Bounds on the magnetization curve of the spin-3/2 Heisenberg antiferromagnet on the checkerboard lattice, J = (1/2, 1)

Spins 3/2 sit on the infinite checkerboard lattice (a square lattice with both diagonals in every other square). Its 2D cell has two sites (A1, A2), and A2(1,0) is A2 shifted by (1,0) cells. Each cell's six bonds form two symmetry classes:
class 1, J₁ = 1/2: A1–A2, A1–A2(1,0), A1–A2(0,1), A1–A2(1,1) (making a connected net)
class 2, J₂ = 1: A1–A1(0,1), A2–A2(1,0) (making chains)
H = Σ J Sᵢ·Sⱼ − h Σ Sᶻᵢ counts each bond once, with ħ = 1. Bound the ground-state energy per site e at every h ≥ 0, and the field h* at which all spins become polarized.

Decimal bounds and ranges are rounded outwards (lower ends down, upper ends up). Gaps come from the rounded bounds.

Let c₁, c₂ be the mean of ⟨S·S⟩ over each class, and m that of ⟨Sᶻ⟩. Then e = c₁ + c₂ − hm. A piece with total spin T has Tᶻ ≤ T, so any rising line under its levels, plotted against T, is an operator inequality in Tᶻ. Averaged over the piece's symmetry copies, it holds for these means in any state. S₁, S₂, … are a piece's spins as listed, and a sum of spins shares its letter with its quantum number.

The bond A1–A2 has levels −15/4, −11/4, −3/4, 9/4 at T = 0, 1, 2, 3, so c₁ ≥ max[−15/4, 2m − 15/4, 4m − 19/4, 6m − 27/4].
The bond A1–A1(0,1) likewise gives c₂ ≥ max[−15/4, 2m − 15/4, 4m − 19/4, 6m − 27/4].
(a) On the tetrahedron {A1, A2, A1(0,−1), A2(1,0)}, T = S₁+S₂+S₃+S₄ gives S₁·S₂ + S₁·S₃ + S₁·S₄ + S₂·S₃ + S₂·S₄ + S₃·S₄ = (1/2)T(T+1) − 15/2. Its lowest level for each T is −15/2, −13/2, −9/2, −3/2, 5/2, 15/2, 27/2 at T = 0, 1, 2, 3, 4, 5, 6, and Tᶻ averages to 4m. So
  4c₁ + 2c₂ ≥ max[−15/2, 4m − 15/2, 8m − 17/2, 12m − 21/2, 16m − 27/2, 20m − 35/2, 24m − 45/2].

Minimizing e under these, with c₁ ≤ 9/4, c₂ ≤ 9/4 and |m| ≤ 3/2, gives a broken line:
h | optimal c₁, c₂ | optimal m | e ≥
0 to 2 | 0, −15/4 | 0 | −15/4
2 to 3 | 0, −13/4 | 1/4 | −13/4 − (1/4)h
3 to 5 | 1/4, −11/4 | 1/2 | −5/2 − (1/2)h
5 to 6 | 1/2, −7/4 | 3/4 | −5/4 − (3/4)h
6 to 8 | 1, −3/4 | 1 | 1/4 − h
8 to 9 | 3/2, 3/4 | 5/4 | 9/4 − (5/4)h
above 9 | 9/4, 9/4 | 3/2 | 9/2 − (3/2)h
As e is concave in h, and its slope is at least −3/2, only the corners need proof, each by a positive combination of the inequalities. For example:
  h = 0: e = (1/2)c₂ + (1/2)(2c₁ + c₂) ≥ −15/8 − 15/8 = −15/4
  h = 5: e = (1/2)(c₂ − 4m) + (1/2)(2c₁ + c₂ − 6m) ≥ −19/8 − 21/8 = −5
  h = 9: e = (1/2)(c₂ − 6m) + (1/2)(2c₁ + c₂ − 12m) ≥ −27/8 − 45/8 = −9

Trial states give upper bounds. In the cone state the spins have azimuth 0° at A1, 0° at A2, advancing by 180° and 180° per cell along the axes, and one polar angle θ. So e ≤ −(9/4) sin²θ + (9/2) cos²θ − (3/2)h cos θ, which is least at cos θ = (1/9)h, up to 1.
State 1 has all spins up: c₁ = 9/4, c₂ = 9/4 and m = 3/2, so e ≤ 9/2 − (3/2)h.

The pieces are added one at a time below. Gaps are relative to 2.250, the size of the trial energy at h = 0. The last column is what the inequalities allow once e is at most the trial energy, before that is rounded.
h | e ≥ from bonds | with (a) | e ≤ | gap | m over its saturated value
0 | −7.500 | −3.750 | −2.250 (cone) | 67% | ≤ 0.37
2 | −7.500 | −3.750 | −2.583 (cone) | 52% | ≤ 0.53
4 | −7.500 | −4.500 | −3.583 (cone) | 41% | ≤ 0.70
6 | −8.500 | −5.750 | −5.250 (cone) | 22% | 0.27 to 0.84
8 | −9.500 | −7.750 | −7.583 (cone) | 7.4% | 0.61 to 0.95

Above h = 9 the lower bound equals the polarized state's energy, so h* ≤ 9. The cone is lower than that state up to h = 9. So h* = 9 exactly.